Bounds on the spin states of a ligand-bridged pair of ions of spin 1 and 3/2, with an extra electron

The cluster has six orbitals and eight electrons, with model parameters in eV:
- ion A: orbitals d₁ and d₂ at ε = −3.4; U = 4, J = 0.8
- ligand L: orbital p at ε = −4; U = 4
- ion B: orbitals d₁, d₂ and d₃ at ε = −5.8; U = 4, J = 0.8
Each atom has Σ εᵢnᵢ + U Σ nᵢ↑nᵢ↓, plus Kanamori's (U − 5J/2)nᵢnⱼ − 2J Sᵢ·Sⱼ + J(c†ᵢ↑c†ᵢ↓cⱼ↓cⱼ↑ + h.c.) for each pair of its orbitals. The hopping −t Σσ (c†ᵢσ cⱼσ + h.c.) has t = 1.2 for A(d₁)–L(p) and B(d₁)–L(p).

E(S) is this finite model's lowest energy with total spin S, measured from −18.8 eV, the rounded minimum without hopping. Which spin is lowest, and how much of the Hilbert space does a proof need?

Bounds are rounded outwards (lower ones down, upper ones up, after a tiny safety margin that can shift even round values). Differences and percentages come from the printed numbers.

Write n(s) for an atom with n electrons and spin s. The atomic multiplets used below are
- A: 1(1/2) at −3.4; 2(1) at −5.2; 2(0) at −3.6 and −2; 3(1/2) at −2.2; 4(0) at 2.4
- L: 0(0) at 0; 1(1/2) at −4; 2(0) at −4
- B: 2(1) at −10; 3(3/2) at −12.6; 3(1/2) at −10.2 and −8.6; 4(1) at −9.6; 4(0) at −8; 5(1/2) at −5

Sort the states of spin S into classes by the multiplet on each atom. If a state's parts have lengths xₖ, then ⟨H⟩ ≥ Σ fₖxₖ² − 2Σ τₖₗxₖxₗ, where fₖ is class k's atomic energy and τₖₗ, for l < k, is the norm of the hopping between two classes. So this comparison matrix's lowest eigenvalue bounds E(S) from below. H also conserves the parity of the electron count in each of {A(d₁), L(p), B(d₁)}, A(d₂), B(d₂) and B(d₃), so each parity sector can have its own matrix, and E(S) is at least the least of their bounds. Numerically a lowest state lies in (even, odd, odd, even) for S = 0, (even, even, odd, odd) for S = 1 and (odd, odd, odd, odd) for S = 2. There the matrix has 10 classes for S = 0, 10 classes for S = 1 and three classes for S = 2.

class | A L B | f | τ to earlier rows, S = 0 | τ to earlier rows, S = 1 | τ to earlier rows, S = 2 | x² at the bound, S = 1 | true weight
1 | 2(1) 2(0) 4(1) | 0 | – | no such state | – | – | –
2 | 3(1/2) 2(0) 3(3/2) | 0 | no such state | – | – | 0.657 | 0.756
3 | 2(0) 2(0) 4(1) | 1.6 | no such state | – | no such state | 0.043 | 0.030
4 | 3(1/2) 2(0) 3(1/2) | 2.4 | – | – | no such state | 0.035 | 0.001
5 | 3(1/2) 1(1/2) 4(1) | 3 | 1.20 to 1, 1.04 to 4 | 1.20 to 2, 1.20 to 3, 1.20 to 4 | 1.20 to 1, 1.20 to 2 | 0.194 | 0.145
6 | 2(0) 2(0) 4(0) | 3.2 | – | no such state | no such state | – | –
7 | 2(0) 2(0) 4(1) | 3.2 | no such state | 1.20 to 5 | no such state | 0.016 | 0.011
8 | 3(1/2) 2(0) 3(1/2) | 4 | 1.04 to 5 | no such state | no such state | – | –
9 | 2(1) 1(1/2) 5(1/2) | 4.6 | 1.20 to 1 | no such state | no such state | – | –
10 | 3(1/2) 1(1/2) 4(0) | 4.6 | 0.600 to 4, 1.20 to 6, 0.600 to 8 | 1.20 to 4 | no such state | 0.002 | <10⁻⁵
11 | 4(0) 1(1/2) 3(3/2) | 4.6 | no such state | 1.20 to 2 | no such state | 0.042 | 0.049
12 | 2(0) 1(1/2) 5(1/2) | 6.2 | 1.20 to 6 | no such state | no such state | – | –
13 | 1(1/2) 2(0) 5(1/2) | 6.4 | 1.47 to 9, 0.849 to 12 | no such state | no such state | – | –
14 | 4(0) 1(1/2) 3(1/2) | 7 | no such state | 1.20 to 4 | no such state | 0.002 | 0.0004
15 | 4(0) 2(0) 2(1) | 7.2 | no such state | 1.39 to 11, 0.980 to 14 | no such state | 0.002 | 0.002
16 | 3(1/2) 0(0) 5(1/2) | 11.6 | 1.47 to 5, 1.47 to 9, 0.849 to 10, 0.849 to 12 | no such state | no such state | – | –
17 | 4(0) 0(0) 4(1) | 11.6 | no such state | 1.70 to 5, 1.39 to 11, 0.980 to 14 | no such state | 0.007 | 0.006

With their entries unrounded, the matrices' lowest eigenvalues are at least −0.807, −0.958 and −0.765. Next, keep all states below a cut in f. Alone they give an upper bound. Keeping their coupling to the rest, whose own block is replaced by floors from its comparison matrix, gives a lower bound. For S = 1 the cuts keep 5, 26, 65, 93 and 105 of 105 states. The last row is a verified diagonalization, and the others took 0.4 s in all.

method | E(0) | E(1) | E(2)
classes by charge alone | ≥ −1.497 | ≥ −1.801 | ≥ −0.982
classes by multiplet | ≥ −0.853 | ≥ −1.516 | ≥ −0.982
classes by multiplet and parity | ≥ −0.807 | ≥ −0.976 | ≥ −0.765
cut at 1 eV | [−0.807, 0.001] | [−0.976, 0.001] | [−0.765, 0.001]
cut at 3 eV | [−0.807, 0.001] | [−0.913, 0.001] | [−0.765, 0.001]
cut at 6 eV | [−0.807, −0.729] | [−0.822, −0.745] | [−0.765, −0.764]
cut at 10 eV | [−0.807, −0.743] | [−0.820, −0.756] | [−0.765, −0.764]
cut at 16 eV | [−0.807, −0.806] | [−0.820, −0.819] | [−0.765, −0.764]
all states | [−0.8065, −0.8064] | [−0.8192, −0.8191] | [−0.7650, −0.7649]

For S = 1 the multiplet bound in the sector shown misses the last row's upper end by 0.1389 eV, or 17% of |E(1)|, which measures the gain from hopping. Making the true state's couplings between classes all negative changes nothing, so the slack comes from its parts not attaining the norms and floors. The ground state is a triplet, and the singlet is 12.6 to 12.8 meV higher. Given its upper bound, the rows down to classes by multiplet and parity already exclude the other spins shown.

With every hopping scaled, the bound by multiplet and parity and a numerical eigenvector give these brackets.

factor | E(0) | E(1) | E(2) | width/|E(1)|
0.25 | [−0.04971, −0.04970] | [−0.061, −0.049] | [−0.05885, −0.05884] | 24%
0.5 | [−0.20021, −0.20020] | [−0.248, −0.201] | [−0.22337, −0.22336] | 23%
1.5 | [−1.77058, −1.77057] | [−2.183, −1.810] | [−1.45466, −1.45465] | 21%
2 | [−2.98226, −2.98225] | [−3.652, −3.048] | [−2.21080, −2.21079] | 20%